Bounds from closed walks for the Hubbard model on the square lattice at n = 1

Spin-½ electrons move on an infinite two-dimensional lattice. The bond vectors, in the lattice basis, are (1,0), (0,1). Each site has four bonds.

  H = −Σ_bonds t T_ij + Σ_sites U d_i,

with T_ij = Σ_σ (c†_iσ c_jσ + h.c.), n_i = n_i↑ + n_i↓ and d_i = n_i↑ n_i↓. Here t = 1 and U = 4. There is n = 1 electron per site, and e is the ground-state energy per site. What do closed walks prove about e and ⟨d⟩?

Bounds are rounded outwards (lower ones down, upper ones up). Gaps come from the printed bounds.

The Langer–Mattis bound. The lattice is bipartite, so averaging over particle–hole conjugation makes every ⟨n_iσ⟩ = ½. Then b_iσ = (2n_i,−σ − 1)c_iσ has {b, b†} = 1 and ⟨{c, b†}⟩ = 0, so c and b obey Pauli's principle as two orbitals would. Since d = (c†b + b†c)/4 + n_σ/2, H is quadratic in them apart from U/4 per site, and a level ε of the hopping matrix gives the block [[ε, 0.5], [0.5, 0]] for each spin. Filling the negative levels gives
  e ≥ 1 − avg √(ε² + 1),
where avg is the mean over that matrix's spectrum. The Fermi sea in a staggered magnetic field ±Δ has ⟨d_i⟩ = ¼ − m_i², m_i being its staggered shift of ⟨n_i↑⟩. With |U|m² ≥ 2Δm − Δ²/|U|,
  e ≤ 1 + Δ²/4 − avg √(ε² + Δ²).

The band is ε = −2 cos k₁ − 2 cos k₂. Let w count the walks of j steps to each site. Then Σw², averaged over the start, is M_2j = avg ε^2j.
  From the origin, by j:
    1: 1 on (−1,0), (0,−1), (0,1), (1,0). Σw² = 4.
    2: 4 on (0,0); 2 on (−1,−1), (−1,1), (1,−1), (1,1); 1 on (−2,0), (0,−2), (0,2), (2,0). Σw² = 36.
    3: 9 on (−1,0), (0,−1), (0,1), (1,0); 3 on (−2,−1), (−2,1), (−1,−2), (−1,2), (1,−2), (1,2), (2,−1), (2,1); 1 on (−3,0), (0,−3), (0,3), (3,0). Σw² = 400.
    4: 36 on (0,0); 24 on 4 sites; 16 on 4 sites; 6 on 4 sites; 4 on 8 sites; 1 on 4 sites. Σw² = 4900.
    5: 100 on 4 sites; 50 on 8 sites; 25 on 4 sites; 10 on 8 sites; 5 on 8 sites; 1 on 4 sites. Σw² = 63504.
    6: 400 on (0,0); 300 on 4 sites; 225 on 4 sites; 120 on 4 sites; 90 on 8 sites; 36 on 4 sites; 20 on 4 sites; 15 on 8 sites; 6 on 8 sites; 1 on 4 sites. Σw² = 853776.
So M_2 = 4, M_4 = 36, M_6 = 400, M_8 = 4900, M_10 = 63504 and M_12 = 853776.

In x = ε², the square root has negative even derivatives and positive odd ones. So Gauss's quadrature overestimates its mean, and Radau's, with an extra node at x = 0, underestimates it.
  One Gauss node, at M_2: e ≥ 1 − √(4 + 1) ≥ −1.2361.
  One Radau node, at M_4/M_2 = 9 with weight M_2²/M_4 = 4/9, and Δ = 1.5: 1 + 0.5625 − (5/9) × 1.5 − (4/9)√(9 + 2.25) gives e ≤ −0.7615.
More nodes are zeros of the orthogonal polynomials P_(j+1) = εP_j − a_j P_(j−1), with a_j = 4, 5, 3.8, 409/95, 30095/7771, ≈4.1692. Numbers marked ≈ are rounded from exact fractions, which the later steps use. An equation with ≈ has rounded coefficients, and the nodes solve the exact one. Each sum is of weight × square root, and its bound is certified from unrounded values.
  Gauss, to M_6: 5x² − 64x + 76 = 0 at 1.32457 and 11.47543; 0.73643 × 1.52465 + 0.26357 × 3.53206 ≈ 2.05374, so e ≥ −1.0538.
  Radau, to M_8, Δ = 1.41: 19x² − 325x + 1025 = 0 at 4.17084 and 12.93443; 0.39903 × 1.41000 + 0.43056 × 2.48172 + 0.17041 × 3.86297 ≈ 2.28945, so e ≤ −0.7924.
  Gauss, to M_10: 409x³ − 8580x² + 42339x − 24076 = 0 at 0.65216, 6.55429 and 13.77155; 0.58063 × 1.28536 + 0.29846 × 2.74851 + 0.12091 × 3.84338 ≈ 2.03134, so e ≥ −1.0314.
  Radau, to M_12, Δ = 1.39: x³ − 25.147x² + 174.83x − 283.78 ≈ 0 at 2.33397, 8.48728 and 14.32596; 0.31625 × 1.39000 + 0.37786 × 2.06545 + 0.21649 × 3.22791 + 0.08940 × 4.03213 ≈ 2.27932, so e ≤ −0.7962.
Walks of 16 steps give −1.0270 ≤ e ≤ −0.7968, and of 24 steps give −1.0257 ≤ e ≤ −0.7970, and of 32 steps give −1.0256 ≤ e ≤ −0.7970, in <0.1 s. By Radau's rule the lower formula is at most −1.0255.

Anderson's bound instead spreads one cell of H − μN over equivalent terms of an operator h on the sites 01 02 10 11 12 21, numbered from 1, and takes its lowest level over all particle numbers. Sites are named by position, so 10 is the site at (1,0). The best weights, at μ = 1.95, round to
  h = −0.19(T_12 + T_25)/2 − (T_14 + T_45)/2 − 0.81(T_34 + T_46)/2 + 0.3(d_1 + d_5)/2 + 0.28 d_2 + 0.08(d_3 + d_6)/2 + 3.34 d_4 − 0.14(n_1 + n_5)/2 − 0.13 n_2 − 0.02(n_3 + n_6)/2 − 1.66 n_4.
With 0, 1, 2, … electrons the lowest levels are about 0.00, −2.07, −2.89, −3.06, −3.146, −3.181, −3.182, −3.161, −3.12, −3.01, −2.82, −1.99, 0.10. The proved minimum gives e ≥ −3.1824 + 1.95 = −1.2324.
Below, U varies, and the best bounds' gap is relative to |upper bound|.
U | Langer–Mattis | cluster | upper bound | gap
1 | −1.4198 | −1.7656 | −1.3640 | 4.1%
2 | −1.2606 | −1.5616 | −1.1380 | 11%
4 | −1.0256 | −1.2324 | −0.7970 | 29%
8 | −0.7314 | −0.7895 | −0.4657 | 57%
16 | −0.4466 | −0.3958 | −0.2451 | 61%
The cluster is better at U = 16. At large U the two formulas tend to −8/|U| and −4/|U|.

Thus, at U = 4, −1.0256 ≤ e ≤ −0.7970. The lower bound comes from walks of 32 steps, by a separate certificate that is not shown. Since e is concave in U with slope ⟨d⟩, the chord to U = 16 gives ⟨d⟩ ≥ (−0.3958 + 0.7970)/12 ≥ 0.033, and that to U = 1 gives ⟨d⟩ ≤ (−0.7970 + 1.4198)/3 ≤ 0.208. Uncertified, the lower formula's slope is 0.098, and a mean-field state with about the energy of the upper bound has 0.131.